Gap of a valence-bond solid of spins 5/2, 3/2 and 3

An infinite chain repeats the sites A, B, C, of spins 5/2, 3/2, 3. H = Σhᵢ has P(4) on AB, 2P(7/2) + 2P(9/2) on BC and 4P(5/2) + 4P(7/2) + 4P(9/2) + 4P(11/2) on CA, where P(J) projects two neighbours on total spin J. Bound the bulk gap Δ.

All bounds are rounded outwards (lower ones down, upper ones up). The percentage width comes from the printed bounds, as does the percentage after “at least”, which is rounded down.

The ground state Ω has n = 1, 2, 4 spin-½ singlets on AB, BC, CA, which caps J at 3, 5/2, 3/2, and is unique by the AKLT argument. With x = Sᵢ·Sᵢ₊₁:
AB: J = 1, 2, 3, 4 has x = −21/4, −13/4, −1/4, 15/4, so h = (4x + 21)(4x + 13)(4x + 1)/16128
BC: J = 3/2, 5/2, 7/2, 9/2 has x = −6, −7/2, 0, 9/2, so h = −(x + 6)(2x + 7)(x − 6)/126
CA: J = 1/2, 3/2, 5/2, 7/2, 9/2, 11/2 has x = −10, −17/2, −6, −5/2, 2, 15/2, so h = −(x + 10)(2x + 17)(2x³ − 17x² + 21x − 90)/6300

Upper bounds. The single mode ΣuᵢSᵢᶻΩ is orthogonal to Ω. Sᵢᶻ raises a bond's total spin J by at most 1, so the bond costs K|uᵢ − uᵢ₊₁|², with K the product of the top J's probability, the mean squared matrix element and the first penalty. Correlations are ⟨SᵢᶻSⱼᶻ⟩ = (Sᵢ+1)(Sⱼ+1)/3 times −n/(n+2) for each bond between.
bond | J: probability | squared element | K | −n/(n+2)
AB | 1: 3/10, 2: 7/18, 3: 14/45 | 3 → 4: 45/112 | 1/8 | −1/3
BC | 3/2: 3/5, 5/2: 2/5 | 5/2 → 7/2: 5/7 | 4/7 | −1/2
CA | 1/2: 5/9, 3/2: 4/9 | 3/2 → 5/2: 9/5 | 16/5 | −2/3
For uᵢ = (−1)ⁱ a cell has energy 1091/70 and squared norm 355/12, so Δ ≤ 0.527. Multiplying uᵢ by 4, 6, −3 on A, B, C changes these to 1459/70 and 309/4, so Δ ≤ 0.270. Optimizing a plane wave that alters Ω's matrix-product tensors on 1, 2, 3 sites (21, 93, 610 parameters, 2 s) gives Δ ≤ 0.270, 0.228, 0.220 at a phase per cell of π. On 2 sites, waves with Sᶻ = 0, 1, 2 give 0.228, 0.228, 0.643.

On three sites the penalized spins of the two bonds overlap by 6j symbols. The lowest sectors of h₁ + h₂ with several states in which both bonds can be penalized:
sites | total spin | bond spins | overlaps | least nonzero level
ABC | 2 | 4 × 7/2,9/2 | [[5√3/42,√6/84]] | (E − 2)(196E² − 588E + 375) = 0, E = (21 − √66)/14
ABC | 3 | 4 × 7/2,9/2 | [[√66/21,√15/42]] | (E − 2)(98E² − 294E + 165) = 0, E = (21 − √111)/14
ABC | 4 | 4 × 7/2,9/2 | [[5√6/21,5√3/42]] | (E − 2)(98E² − 294E + 121) = 0, E = (21 − √199)/14
ABC | 5 | 4 × 7/2,9/2 | [[5√39/42,5√42/84]] | 3/14
BCA | 1 | 7/2 × 5/2 | [[√7/7]] | 7E² − 42E + 48 = 0, E = (21 − √105)/7
BCA | 2 | 7/2,9/2 × 5/2,7/2 | [[19√15/105,4√3/21], [√30/21,√6/42]] | 245E⁴ − 2940E³ + 11424E² − 15624E + 5184 = 0, E = 0.4807
BCA | 3 | 7/2,9/2 × 5/2,7/2,9/2 | [[√6/6,2/3,√110/42], [√165/21,√110/42,1/21]] | (E − 4)(E − 6)(49E² − 294E + 348) = 0, E = (21 − √93)/7
BCA | 4 | 7/2,9/2 × 5/2,7/2,9/2,11/2 | [[−5√22/42,2√33/21,13√462/462,4√77/231], [5√11/21,√66/14,√231/77,1/√1386]] | 4
BCA | 5 | 7/2,9/2 × 7/2,9/2,11/2 | [[−4√7/21,19√77/231,√(52/231)], [√26/6,√286/33,1/√66]] | 4
CAB | 1 | 5/2 × 4 | [[√7/14]] | 7E² − 35E + 27 = 0, E = (35 − √469)/14
CAB | 2 | 5/2,7/2 × 4 | [[3√5/14], [1/7]] | (E − 4)(E² − 5E + 3) = 0, E = (5 − √13)/2
CAB | 3 | 5/2,7/2,9/2 × 4 | [[3√11/14], [√66/21], [√15/42]] | 2/7
CAB | 4 | 5/2,7/2,9/2,11/2 × 4 | [[5√33/42], [√22/7], [5√77/154], [1/√462]] | 4
CAB | 5 | 7/2,9/2,11/2 × 4 | [[√273/21], [5√3003/462], [3√77/154]] | 4
CAB | 6 | 9/2,11/2 × 4 | [[√385/22], [3√11/22]] | 4
Over all sectors, listed or not, the nonzero levels are at least 3/14 on ABC; 0.4806 on BCA; 2/7 on CAB. As H² ≥ Σ(hᵢ + hᵢ₊₁)² − Σhᵢ², and h² is at most its largest weight times h, H² ≥ γH holds with γ, set by CA, equal to 0.4806 + 2/7 − 4, which is not positive.

Lower bounds. Let εₘ be the least nonzero level of m consecutive terms with open ends. Terms more than 1 apart commute, so their products are ≥ 0, and ‖h‖ ≤ 4. Squaring the block and adding its translates, as Knabe did, then gives Δ ≥ (mεₘ − 4)/(m − 1), which no length below makes positive. More flexibly, a semidefinite program makes Σᵢⱼhᵢhⱼ/(m − |i − j|) − γΣhᵢ/m + Y⊗1 − 1⊗Y ≥ 0 on the block, where Y acts on the excited states of m − 1 terms, within each total spin. Over all translates Y cancels and only distant products are missing, so H² ≥ γH and Δ ≥ γ.
m | largest matrix | εₘ ≥ | its total spin and sites | unknowns in Y | γ | seconds
2 | 4 | 3/14 | 5, ABC | 7 | fails (≈ −1.2) | 0.07
3 | 21 | 0.2214 | 2, CABC | 113 | fails (≈ −0.0055) | 0.3
4 | 104 | 0.2542 | 4, ABCAB | 2411 | 0.191 | 7
5 | 390 | 0.2507 | 3, ABCABC | – | not run | 2

What mattered at m = 4. Each version of that inequality is limited by a worst block state (uncertified), whose products at distance 0, 1, … add up to about the best γ, in units of its energy. With Y = 0 it has 4, 28, 48, 20% of its energy on successive terms, whereas Y forces equal shares, on average over where the block starts.
version | % of its energy in the leading parts of h | products by distance | γ
Y = 0 | BC(7/2): 44, AB(4): 28, CA(5/2): 21, BC(9/2): 4, the rest: 3 | 2.210, −2.591, 0.190, 0.002 | none
no products beyond distance 1 | AB(4): 39, BC(7/2): 34, CA(5/2): 21, BC(9/2): 3, the rest: 3 | 2.096, −2.318 | none
full | AB(4): 52, BC(7/2): 29, CA(5/2): 15, BC(9/2): 2, the rest: 2 | 1.821, −1.830, 0.192, 0.008 | 0.191

So 0.191 ≤ Δ ≤ 0.220, a width of 13% of the upper bound. The bound from the best explicit u above is too high by at least 22%.